The order of the low levels of two electrons on four charges 3/4 (line, R = 2.5 bohr)

Two electrons move in the continuum around fixed point charges: X(1), X(2), X(3) and X(4) lie on a line in that order, with spacing R, where R = 2.5. In atomic units Ĥ = h₁ + h₂ + 1/r₁₂, with h = −∇²/2 − (3/4)/r_X(1) − (3/4)/r_X(2) − (3/4)/r_X(3) − (3/4)/r_X(4). Energies omit the Coulomb energy among the centres, 3·(9/16)/2.5 + 2·(9/16)/5 + (9/16)/7.5 = 0.975. The point group is D∞h, of whose rotations about the z axis only multiples of 45° are used to sort the states. Levels are numbered 1¹Σg⁺, 2¹Σg⁺, … in each sector. How much of their order can be proved?

Bounds are rounded outwards (lower ones down, upper ones up). Gaps come from the printed numbers.

The states of h below −0.217 are counted by the eigenvalues above 1 of its Birman–Schwinger kernel. Expanding that in 1540 Sturmians, with a bound on the rest, shows that eigenvalue number 28 is at most 0.99, so there are only 27: 5×σg + 4×σu + 3×πu + 2×πg + 2×δg + δu + φu. Gaussian orbitals |i⟩ approximate those, and πu + σu + σg + πg more allow for correlation. Bounds on their residuals prove h ≥ Σ eᵢ|i⟩⟨i| − 0.217(1 − P), where P projects on all 33. These are the main ones used below, with their radius about the centre of charge, their mean inverse distance from each kind of centre (which shows where they sit) and their e:

orbital | √⟨r²⟩ | ⟨1/r_X(1)⟩ | ⟨1/r_X(2)⟩ | e
1σg | 2.19 | 0.31 | 0.65 | −1.0756
1σu | 3.15 | 0.42 | 0.49 | −0.9083
2σg | 3.90 | 0.48 | 0.36 | −0.7165
1πu | 3.50 | 0.24 | 0.34 | −0.5813
2σu | 4.2 | 0.38 | 0.45 | −0.5431
3σg | 4.7 | 0.21 | 0.28 | −0.4619
1πg | 4.6 | 0.25 | 0.26 | −0.4469

Without repulsion a configuration has its bare energy, the sum of its e. A state with an electron outside P is only known to lie above −1.0756 − 0.217 = −1.2926, a ceiling on every bound from these orbitals. Bazley's projection restores part of the repulsion: by Cauchy–Schwarz, 1/r₁₂ is at least the operator that is (Q r₁₂ Q)⁻¹ on a set Q of configurations and 0 elsewhere, so that replacement lowers every level. Here Q holds all 1089 products, and the true Ĥ in the same space gives upper bounds (38 s). Each gap is relative to the level's distance below the one-electron ion at −1.075.

level | leading configuration (uncertified) | its bare energy | lower | upper | gap
1¹Σg⁺ | (1σg)² 75% | −1.0756 − 1.0756 = −2.1512 | −1.785 | −1.776 | 1.3%
1³Σu⁺ | 1σg 1σu 94% | −1.0756 − 0.9083 = −1.9839 | −1.740 | −1.735 | 0.76%
1¹Σu⁺ | 1σg 1σu 75% | −1.0756 − 0.9083 = −1.9839 | −1.603 | −1.590 | 2.5%
1³Σg⁺ | 1σg 2σg 94% | −1.0756 − 0.7165 = −1.7921 | −1.548 | −1.538 | 2.2%
2¹Σg⁺ | (1σu)² 41% | −0.9083 − 0.9083 = −1.8166 | −1.534 | −1.515 | 4.3%
3¹Σg⁺ | 1σg 2σg 48% | −1.0756 − 0.7165 = −1.7921 | −1.432 | −1.400 | 9.8%
2³Σu⁺ | 1σu 2σg 78% | −0.9083 − 0.7165 = −1.6248 | −1.414 | −1.401 | 4.0%
1³Πu | 1σg 1πu 89% | −1.0756 − 0.5813 = −1.6569 | −1.402 | −1.397 | 1.6%
1¹Πu | 1σg 1πu 78% | −1.0756 − 0.5813 = −1.6569 | −1.375 | −1.368 | 2.4%
3³Σu⁺ | 1σg 2σu 71% | −1.0756 − 0.5431 = −1.6187 | −1.358 | −1.346 | 4.4%
2¹Σu⁺ | 1σu 2σg 32% | −0.9083 − 0.7165 = −1.6248 | −1.356 | −1.326 | 12%
2³Σg⁺ | 1σg 3σg 87% | −1.0756 − 0.4619 = −1.5375 | −1.331 | −1.327 | 1.6%
1¹Πg | 1σg 1πg 70% | −1.0756 − 0.4469 = −1.5225 | −1.325 | −1.321 | 1.6%
4¹Σg⁺ | 1σg 3σg 74% | −1.0756 − 0.4619 = −1.5375 | −1.323 | −1.317 | 2.5%
1³Πg | 1σg 1πg 77% | −1.0756 − 0.4469 = −1.5225 | −1.317 | −1.313 | 1.7%

The same calculation puts every other level at −1.293 or above, so exactly 6·1 + 2·2 + 5·3 + 2·6 = 37 states lie lower, counting each level's spin and spatial degeneracy. The proved order is 1¹Σg⁺ < 1³Σu⁺ < 1¹Σu⁺ < 1³Σg⁺ < 2¹Σg⁺ < {3¹Σg⁺, 2³Σu⁺, 1³Πu} < 1¹Πu < {3³Σu⁺, 2¹Σu⁺, 2³Σg⁺} < {1¹Πg, 4¹Σg⁺, 1³Πg}, with chains of overlapping enclosures in braces. Within braces, 3³Σu⁺ lies below 2³Σg⁺; 1¹Πg lies below 1³Πg. Repulsion puts 2³Σu⁺ below 1¹Πu, although 1σu 2σg starts 0.0321 above 1σg 1πu.

Separate Temple–Lehmann bounds with correlated Gaussians narrow 1¹Σg⁺ to [−1.77831101, −1.77830588], 1³Σu⁺ to [−1.73605999, −1.73605683], 1¹Σu⁺ to [−1.59371237, −1.59370255], 2¹Σg⁺ to [−1.520723, −1.520698] and 3¹Σg⁺ to [−1.413444, −1.413373]. That also proves that 3¹Σg⁺ lies below 1³Πu.

Where one configuration makes up at least half of both a triplet and a singlet of the same symmetry, the best of these enclosures test Hund's rule. The means are those of the pure configuration in each spin:

configuration | levels | ⟨r₁₂⟩ | ⟨1/r₁₂⟩ | singlet − triplet | lower level
1σg 1σu | 1³Σu⁺, 1¹Σu⁺ | 4.28, 2.68 | 0.270, 0.503 | [0.14234446, 0.14235744] | triplet
1σg 1πu | 1³Πu, 1¹Πu | 4.05, 3.58 | 0.288, 0.360 | [0.022, 0.034] | triplet
1σg 3σg | 2³Σg⁺, 4¹Σg⁺ | 4.92, 4.86 | 0.234, 0.265 | [0.004, 0.014] | triplet
1σg 1πg | 1³Πg, 1¹Πg | 4.80, 4.75 | 0.244, 0.266 | [−0.012, −0.004] | singlet